Three lower bounds compared for a quadratic-plus-sextic potential in four dimensions

(a) A particle in four dimensions has H = −∇² + V with V = 2r⁶ − 9r² (ħ²/2m = 1). E₀ is its lowest energy with angular momentum ℓ = 1. Bound E₀ by a solvable potential, by a factorization and by Temple's inequality.
(b) As in (a), with ℓ = 3.

Bounds are rounded outwards (lower ones down, upper ones up), and energy variances are rounded up. Gaps, percentages and ratios of misses come from the rounded numbers as printed.

(a) Writing ψ = rYf(r), with Y a spherical harmonic, makes f a radial function in 6 dimensions, with ∇²f = f″ + 5f′/r and weight r⁵.

The harmonic potential V₀ = 4r² has levels eₙ = 2(4n + 6). Since
  V − V₀ + 77/6 = 2r⁶ − 13r² + 77/6 = 2r²(r² − 3/2)² + 6(r² − 35/24)² + 7/96 ≥ 0
min–max gives E₀ ≥ 12 − 77/6 = −5/6.

For real W(r), integrating ‖f′ + Wf‖² by parts gives H = A†A + U, with A = d/dr + W and U = V + div W − W², where div W = W′ + 5W/r (it is enough to treat f that vanish near r = 0). As A†A ≥ 0, E₀ ≥ inf U, and a number lies under U if the difference can be written with no negative term. With W = ar², U = 2r⁶ − a²r⁴ − 9r² + 7ar, and inf U is largest near a = 2.25. For W = 2r²,
  div W = 14r and W² = 4r⁴
  U = 2r⁶ − 4r⁴ − 9r² + 14r
  U = r(r − 4/3)²(2r³ + 16r²/3 + 20r/3 + 63/8) + 91r³/216 + 4r²/27 ≥ 0
so E₀ ≥ 0.

Let E₁ be the next level in this sector. The harmonic potential V₀ = 9r² has levels eₙ = 3(4n + 6). Since
  V − V₀ + 167/8 = 2r⁶ − 18r² + 167/8 = (r² − 7/4)²(2r² + 53/8) + (3/8)(r² − 5/4)² ≥ 0
min–max gives E₁ ≥ 30 − 167/8 = 73/8. If E₁ ≥ ρ, then (H − E₀)(H − ρ) ≥ 0, so a state of mean energy η < ρ and variance σ² gives Temple's bounds η − σ²/(ρ − η) ≤ E₀ ≤ η.

For f = (1 + 4r²)φ with φ = e^(−2r²), (H − 3)f = (8r⁸ + 2r⁶ − 100r⁴ + 123r² − 27)φ. Averaging over the normalized φ², ⟨rⁿ⁺²⟩/⟨rⁿ⟩ = (n + 6)/8, so ⟨r²⟩ = 3/4, ⟨r⁴⟩ = 3/4, ⟨r⁶⟩ = 15/16, ⟨r⁸⟩ = 45/32, ⟨r¹⁰⟩ = 315/128, ⟨r¹²⟩ = 315/64, ⟨r¹⁴⟩ = 2835/256 and ⟨r¹⁶⟩ = 14175/512. Then
  ‖f‖² = ⟨16r⁴ + 8r² + 1⟩ = 12 + 6 + 1 = 19
  (f, (H − 3)f) = ⟨32r¹⁰ + 16r⁸ − 398r⁶ + 392r⁴ + 15r² − 27⟩ = 315/4 + 45/2 − 2985/8 + 294 + 45/4 − 27 = 51/8
  ‖(H − 3)f‖² = ⟨64r¹⁶ + 32r¹⁴ − 1596r¹² + 1568r¹⁰ + 10060r⁸ − 24708r⁶ + 20529r⁴ − 6642r² + 729⟩ = 14175/8 + 2835/8 − 125685/16 + 15435/4 + 113175/8 − 92655/4 + 61587/4 − 9963/2 + 729 = 4113/16
so η = 3 + (51/8)/19 = 507/152 and σ² = (4113/16)/19 − (51/152)² < 13.5. Thus E₀ ≥ 507/152 − 13.5/(73/8 − 507/152) = 8391/8360 > 1.00.

So 1.00 ≤ E₀ ≤ 3.34, a gap of 23% of the height above the bottom of the well (10.3). Numerically (uncertified) E₀ ≈ 3.000. On the same scale the lower bounds −0.84, 0.00 and 1.00 miss it by 37%, 29% and 19%, and the upper by 3.3%. Here Temple's inequality comes 3/2 = 1.5 times closer than the factorization.

(b) Writing ψ = r³Yf(r), with Y a spherical harmonic, makes f a radial function in 10 dimensions, with ∇²f = f″ + 9f′/r and weight r⁹.

The harmonic potential V₀ = 9r² has levels eₙ = 3(4n + 10). Since
  V − V₀ + 167/8 = 2r⁶ − 18r² + 167/8 = (r² − 7/4)²(2r² + 53/8) + (3/8)(r² − 5/4)² ≥ 0
min–max gives E₀ ≥ 30 − 167/8 = 73/8.

For real W(r), integrating ‖f′ + Wf‖² by parts gives H = A†A + U, with A = d/dr + W and U = V + div W − W², where div W = W′ + 9W/r (it is enough to treat f that vanish near r = 0). With W = br³ + a, U = (2 − b²)r⁶ − 2abr³ + (12b − 9)r² − a² + 9a/r, and inf U is largest near a = 1.05 and b = 1.40. For W = 7r³/5 + 16/15,
  div W = 84r²/5 + 48/(5r) and W² = 49r⁶/25 + 224r³/75 + 256/225
  U = r⁶/25 − 224r³/75 + 39r²/5 − 256/225 + 48/(5r)
  r(U − 391/30) = r⁷/25 − 224r⁴/75 + 39r³/5 − 6377r/450 + 48/5 = (r − 5/4)²[r(r − 2)²(r²/25 + 13r/50 + 427/400) + (667/1200)(r − 13/4)² + 1053r/6400 + 4279/38400] + (1/4)(r − 1)² + 1079r/921600 + 101/40960 ≥ 0
so E₀ ≥ 391/30 > 13.03.

The harmonic potential V₀ = 16r² has levels eₙ = 4(4n + 10). Since
  V − V₀ + 273/8 = 2r⁶ − 25r² + 273/8 = (r² − 2)²(2r² + 6) + 2(r² − 9/4)² ≥ 0
min–max gives E₁ ≥ 56 − 273/8 = 175/8.

For f = φ = e^(−2r²), (H − 40)f = (2r⁶ − 25r²)φ. Averaging over the normalized φ², ⟨rⁿ⁺²⟩/⟨rⁿ⟩ = (n + 10)/8, so ⟨r²⟩ = 5/4, ⟨r⁴⟩ = 15/8, ⟨r⁶⟩ = 105/32, ⟨r⁸⟩ = 105/16 and ⟨r¹²⟩ = 4725/128. Then
  (f, (H − 40)f) = ⟨2r⁶ − 25r²⟩ = 105/16 − 125/4 = −395/16
  ‖(H − 40)f‖² = ⟨4r¹² − 100r⁸ + 625r⁴⟩ = 4725/32 − 2625/4 + 9375/8 = 21225/32
so η = 40 − 395/16 = 245/16 and σ² = 21225/32 − (395/16)² = 13775/256. Thus E₀ ≥ 245/16 − (13775/256)/(175/8 − 245/16) = 1195/168 > 7.11.

So 13.03 ≤ E₀ ≤ 15.32, a gap of 11% of the height above the bottom of the well (20.6). Numerically (uncertified) E₀ ≈ 13.269. On the same scale the lower bounds 9.12, 13.03 and 7.11 miss it by 20%, 1.2% and 30%, and the upper by 10%. Here the factorization comes 4.149/0.239 ≈ 17 times closer than the solvable potential.